Band bottom of a tetragonal array of antidots with space group P4₂/mmc

A particle in the infinite continuum has H = −∇²/(4π²) + V. The cell is spanned by perpendicular vectors of lengths 1, 1 and 0.8. With centres in fractional coordinates, V = 10 in cubes of side 0.24 (parallel to the axes) centred at (0, 1/4, 1/2), (0, 3/4, 1/2), (1/4, 0, 0) and (3/4, 0, 0); and V = 0 elsewhere. Bound its least energy E₀.

Bounds are rounded outwards (lower ones down, upper ones up), and each term in a sum's upper bound is rounded up. Percentage widths come from the printed numbers.

The cubes fill f = 4×0.24³/0.8 ≈ 0.06912 of the cell. So ⟨V⟩ ≈ 0.6912, its variance is σ² ≈ 6.4342, and 0 ≤ E₀ ≤ 0.692. Wave vectors are listed in the reciprocal basis, so exp(2πi G·r) is periodic for integers G = (h, j, l), and |G|² = h² + j² + 1.5625l². The ground state is periodic, and every wave but the constant has kinetic energy t = |G|² ≥ 1. Temple's bound is ⟨V⟩ − σ²/(1 − ⟨V⟩) ≥ −20.2, no better than min V. Capping all those t at 1 lowers H to 1 + V minus the projector on the constant. So E is a lower bound if 1 + V − E is positive, with harmonic mean at least 1. At E = 0.063 that mean is 1/(0.06912/10.937 + 0.93088/0.937) ≈ 1.0002.

The Fourier coefficients are V(G) = V f F S, where F is the product of sin x/x at x = π × side × each Cartesian component of G, and S is the mean of exp(−2πi G·r) over the centres. Let w sum |V(G)|² over a set of equivalent G, so that by Parseval the w total σ². Among the first shells, it vanishes for (0, 0, 1), (1, 1, 0), (1, 1, 1) and (2, 0, 0). Off the constant, H ≥ t, so by the Schur complement any E below 1 with Σ w/(t − E) ≤ ⟨V⟩ − E is a lower bound. Try E = −0.576, with F and w calculated from unrounded values:

G | count | t | F | S | w | w/(t + 0.576) ≤
(1, 0, 0) | 4 | 1 | 0.908 | 0.5 | 0.3938 | 0.2499
(1, 0, 1) | 8 | 2.5625 | 0.779 | −0.5 | 0.5804 | 0.1850
(2, 1, 0) | 8 | 5 | 0.601 | −0.5 | 0.3450 | 0.0619
(2, 0, 1) | 8 | 5.5625 | 0.568 | −1 | 1.2336 | 0.2010

The remaining 3.8814, or 60% of σ², has t ≥ 6.25 and adds at most 0.5687. The total, 1.2665, is under ⟨V⟩ − E ≥ 1.2671, so E₀ ≥ −0.576, which is worse than 0.063, and even than min V.

Now keep all waves below t = Λ, and write [g] for a function's matrix in them. Schur's bound subtracts ([V²] − [V]²)/(Λ − E) from [V]. Capping the kinetic energy at Λ replaces [V] by [1/(Λ + V − E)]⁻¹ − Λ + E, since a positive g is at least [1/g]⁻¹. Either way, E is a lower bound if t plus that matrix has no eigenvalue below E.

waves | Λ | Ritz (upper) | Schur | capped | width/(⟨V⟩ − E₀) | time
1 | 1 | 0.70 | −1.70 | 0.06 | 144% | 3 ms
19 | 3.56 | 0.32 | −0.91 | 0.15 | 38% | 4 ms
47 | 6.25 | 0.274 | 0.052 | 0.202 | 16% | 6 ms
153 | 13 | 0.253 | 0.208 | 0.225 | 6.3% | 25 ms
395 | 24.25 | 0.252 | 0.230 | 0.235 | 3.8% | 0.2 s
1011 | 45 | 0.2468 | 0.2402 | 0.2410 | 1.3% | 2.4 s

So 0.2410 ≤ E₀ ≤ 0.2468. The table's percentages take ⟨V⟩ − E₀ as 0.4444. From 153 waves on, the width falls about as Λ^−1.3. The Ritz state has kinetic energy 0.16, and 0.89% of its weight in the cubes, which fill 6.9%.

Second-order perturbation theory has Σw/t ≈ 0.3938 + 0.2265 + 0.0690 + 0.2218, plus at most 0.6211. Its energy, in [−0.841, −0.219], is provably too low.

At other strengths:

V scaled by | ⟨V⟩ | capped, one wave | E₀ from 395 waves
−1 | −0.691 | −9.077 | [−4.19, −3.89]
0.25 | 0.173 | 0.050 | [0.1178, 0.1206]
1 | 0.691 | 0.063 | [0.235, 0.252]
4 | 2.765 | 0.067 | [0.313, 0.364]